Density-matrix bounds for singlet BC⁻ as its bond stretches, (8e, 8o)

The bond length is set to r = 1.2, 1.39, 1.7, 2, 2.4, 2.8 and 3.5 Å. At each point H is the Coulomb Hamiltonian of 8 electrons in the 8 natural orbitals of a ¹A₁ CASSCF/def2-SVP solution, with 2 inner orbitals (2 a₁) kept full. This finite model is defined by its integrals in double precision, and its lower bounds say nothing about the continuum.

Orbitals at 1.39 Å (C2v labels; main atomic weights):
1 (a₁): σ; C 2s 49%, B 2s 27%
2 (b₁), 3 (b₂): π; C 2p 55%, B 2p 44%
4 (a₁): mixed σ; C 2p 34%, B 2s 30%, C 2s 18%
5 (a₁): σ; C 2p 39%, B 2p 35%
6 (b₁), 7 (b₂): π*; B 2p 54%, C 2p 45%
8 (a₁): σ*; B 2p 31%, B 2s 25%, C 2s 25%

E(r) is H's lowest singlet eigenvalue, in millihartree (mEh) from −62.166 hartree. The correlation energy will mean its depth below the restricted Hartree–Fock solution of H that is reached from Φ, the closed-shell determinant of these orbitals with most weight in that state. How do the lower bounds hold up along this path, and do MP2 or coupled cluster fall below them?

Energy bounds are rounded outwards (lower ones down, upper ones up), and MP2, CCSD and CCSD(T) energies towards E. The bounds' gaps, and the percentages that follow, come from the printed numbers.

⟨H⟩ is linear in the one- and two-electron density matrices (the moments), so its minimum under conditions that every state obeys is a lower bound, here certified in interval arithmetic. The minimizing moments are called the optimum. With annihilators a, occupations n = a†a and their total N, ⟨B†B⟩ ≥ 0 for any linear combination B of monomials aa (D), a†a† (Q) or a†a (G). For aaa (T1) or a†aa (T2), the three-electron terms cancel in ⟨B†B + BB†⟩ ≥ 0. The moments are spin-invariant, and obey the sum rules ⟨X(N − 8)⟩ = ⟨XS_z⟩ = 0 for X = 1 or a†a.

Full CI gives the trial state Ψ (¹A₁), which is numerically exact, so the gaps below are the lower bounds' own slack.
r | natural occupations | weight of Φ | correlation energy | E ≤
1.2 Å | 1.99 1.92 1.92 1.55 0.44 0.08 0.08 0.01 | 0.71 | 187 | −158.899
1.39 Å | 1.98 1.89 1.89 1.63 0.37 0.11 0.11 0.02 | 0.72 | 196 | −208.27
1.7 Å | 1.97 1.82 1.82 1.71 0.29 0.18 0.18 0.02 | 0.70 | 205 | −165.90
2 Å | 1.97 1.76 1.71 1.71 0.28 0.28 0.26 0.03 | 0.64 | 209 | −101.69
2.4 Å | 1.96 1.82 1.54 1.54 0.44 0.44 0.23 0.03 | 0.53 | 194 | −40.33
2.8 Å | 1.96 1.88 1.36 1.36 0.62 0.62 0.15 0.04 | 0.41 | 181 | −7.73
3.5 Å | 1.95 1.94 1.14 1.14 0.86 0.86 0.06 0.05 | 0.26 | 179 | 10.21

Lower bounds, with each gap as a share of the correlation energy:
r | DQ | DQG | DQG+T1 | DQG+T1+T2
1.2 Å | −1195 (554%) | −186.4 (15%) | −173.32 (7.7%) | −160.458 (0.83%)
1.39 Å | −1625 (723%) | −243.7 (18%) | −227.28 (9.7%) | −210.90 (1.3%)
1.7 Å | −2047 (918%) | −215.8 (24%) | −194.2 (14%) | −170.90 (2.4%)
2 Å | −2269 (1037%) | −159.1 (27%) | −137.2 (17%) | −109.71 (3.8%)
2.4 Å | −2456 (1245%) | −102.4 (32%) | −81.2 (21%) | −54.36 (7.2%)
2.8 Å | −2649 (1459%) | −68.3 (33%) | −48.1 (22%) | −27.00 (11%)
3.5 Å | −3058 (1714%) | −39.0 (27%) | −22.0 (18%) | −8.34 (10%)
mean seconds | 0.05 | 0.09 | 0.2 | 1.3

Next is the DQG optimum, uncertified. An eigenvalue is the least value of a condition's mean square over B with coefficients of norm 1 (– if above −10⁻⁵). At 1.39 Å, 1.7 Å, 2 Å, 2.4 Å, 2.8 Å and 3.5 Å another singlet is so close that the optimum may resemble a mixture of states.
r | DQG gap | largest difference from Ψ's occupations | T1 eigenvalue | T2 eigenvalue | gap closed by T1
1.2 Å | 27.501 | 0.054 | −0.024 | −0.033 | 48%
1.39 Å | 35.43 | 0.14 | −0.041 | −0.042 | 46%
1.7 Å | 49.9 | 0.36 | −0.060 | −0.064 | 43%
2 Å | 57.41 | 0.51 | −0.064 | −0.071 | 38%
2.4 Å | 62.07 | 0.65 | −0.088 | −0.098 | 34%
2.8 Å | 60.57 | 0.70 | −0.074 | −0.090 | 33%
3.5 Å | 49.21 | 0.50 | −0.058 | −0.12 | 35%

At 1.39 Å, Ψ has the leading weights |22220000⟩ 0.724, |22202000⟩ 0.125, |22111010⟩ 0.032 (digits are occupations of that point's natural orbitals, in order). The DQG optimum violates T1, for example on orbitals 4 [mixed σ] and 5 [σ]. For B = a₅↓a₅↑a₄↑ (braces are anticommutators), {B†, B} = n₄↑n₅↑n₅↓ + (1−n₄↑)(1−n₅↑)(1−n₅↓) = 1 − n₄↑ − n₅↑ − n₅↓ + n₄↑n₅↑ + n₄↑n₅↓ + n₅↑n₅↓ has the mean 0.008 in Ψ, but −0.021 in that optimum. Alone, this inequality gives E ≥ −243.5, closing 0.6% of the gap.

That optimum also violates T2, for example on orbitals 2 [π], 5 [σ] and 6 [π*]. For B = a†₅↓a₆↑a₂↑, {B†, B} = n₂↑(1−n₅↓)n₆↑ + (1−n₂↑)n₅↓(1−n₆↑) = n₅↓ − n₂↑n₅↓ + n₂↑n₆↑ − n₅↓n₆↑ has the mean 0.006 in Ψ, but −0.017 in that optimum. Alone, this inequality gives E ≥ −243.5, closing 0.6% of the gap.

At 2.4 Å, where the DQG gap is largest in mEh, Ψ has the leading weights |22220000⟩ 0.527, |22022000⟩ 0.089, |22200200⟩ 0.089. The DQG optimum violates T1, for example on orbitals 2 [nonbonding σ], 7 [σ] and 8 [σ*]. For B = a₈↑a₇↑a₂↑, {B†, B} = n₂↑n₇↑n₈↑ + (1−n₂↑)(1−n₇↑)(1−n₈↑) = 1 − n₂↑ − n₇↑ − n₈↑ + n₂↑n₇↑ + n₂↑n₈↑ + n₇↑n₈↑ has the mean 0.024 in Ψ, but −0.033 in that optimum. Alone, this inequality gives E ≥ −101.8, closing 1.0% of the gap.

That optimum also violates T2, for example on orbitals 4 [π] and 5, 6 [π*]. For B = a†₅↓a₆↑a₄↑, {B†, B} = n₄↑(1−n₅↓)n₆↑ + (1−n₄↑)n₅↓(1−n₆↑) = n₅↓ − n₄↑n₅↓ + n₄↑n₆↑ − n₅↓n₆↑ has the mean 0.016 in Ψ, but −0.039 in that optimum. Alone, this inequality gives E ≥ −101.8, closing 1.0% of the gap.

At 3.5 Å, Ψ has the leading weights |22220000⟩ 0.258, |22111100⟩ 0.219, |22022000⟩ 0.171. The DQG optimum violates T2, for example on orbitals 2 [B 2sσ], 4 [π] and 6 [π*]. Take B₁ = a†₂↓a₆↑a₂↑ and B₂ = a†₂↓a₄↑a₂↑.
rounded mean of | Ψ | DQG
{B₁†, B₁} = n₂↑(1−n₂↓)n₆↑ + (1−n₂↑)n₂↓(1−n₆↑) = n₂↓ − n₂↑n₂↓ + n₂↑n₆↑ − n₂↓n₆↑ | 0.002 | 0.014
{B₂†, B₂} = n₂↑(1−n₂↓)n₄↑ + (1−n₂↑)n₂↓(1−n₄↑) | 0.001 | 0.007
{B₁†, B₂} = [n₂↑(1−n₂↓) − (1−n₂↑)n₂↓]a†₆↑a₄↑ = (n₂↑ − n₂↓)a†₆↑a₄↑ | 0.000 | −0.045
In the last column the cross term's size exceeds the Cauchy–Schwarz limit √(0.014×0.007) = 0.010. For B = B₁ + B₂, ⟨B†B + BB†⟩ = 0.014 + 0.007 − 2×0.045 = −0.069, against 0.003 in Ψ. Alone, this 2×2 block, the better of two tried, gives E ≥ −38.5, closing 1.0% of the gap.

MP2, CCSD (iterated from the CISD amplitudes) and CCSD(T) are floating-point values for the same H, on the restricted Hartree–Fock solution that Φ relaxes to. A value below a lower bound is marked with the first rung that shows it. A – means that the method was not run, the reference being too poor, or did not converge. Unmarked values lie above E.
r | HOMO–LUMO gap (hartree) | MP2 | CCSD | CCSD(T)
1.2 Å | 0.34 | −133.9 | −150.3 | −157.68
1.39 Å | 0.32 | −191.2 | −197.9 | −205.4
1.7 Å | 0.30 | −144.0 | −151.7 | −161.6
2 Å | 0.28 | −39.9 | −84.0 | −100.36
2.4 Å | 0.27 | 89.3 | −22.7 | −72.6 < DQG+T1+T2
2.8 Å | 0.25 | 128.8 | −0.9 | −54.1 < DQG+T1
3.5 Å | 0.20 | 153.8 | – | –
CCSD(T) is below this H's exact energy at 2.4 Å and 2.8 Å, at 2.8 Å by at least −27.00 − (−54.1) = 27.1 mEh (15% of the correlation energy).

One point's lower bound and another's upper bound enclose E(3.5 Å) − E(1.39 Å), which the trial energies put at 218.48.
conditions | at least | at most | width over that
DQG | −39.0 − (−208.27) = 169.27 | 10.21 − (−243.7) = 253.91 | 39%
DQG+T1 | −22.0 − (−208.27) = 186.27 | 10.21 − (−227.28) = 237.49 | 23%
DQG+T1+T2 | −8.34 − (−208.27) = 199.93 | 10.21 − (−210.90) = 221.11 | 9.7%
DQG+T1 proves that 1.39 Å is the lowest of these points in this orbital space, whereas DQG cannot rule out 1.7 Å.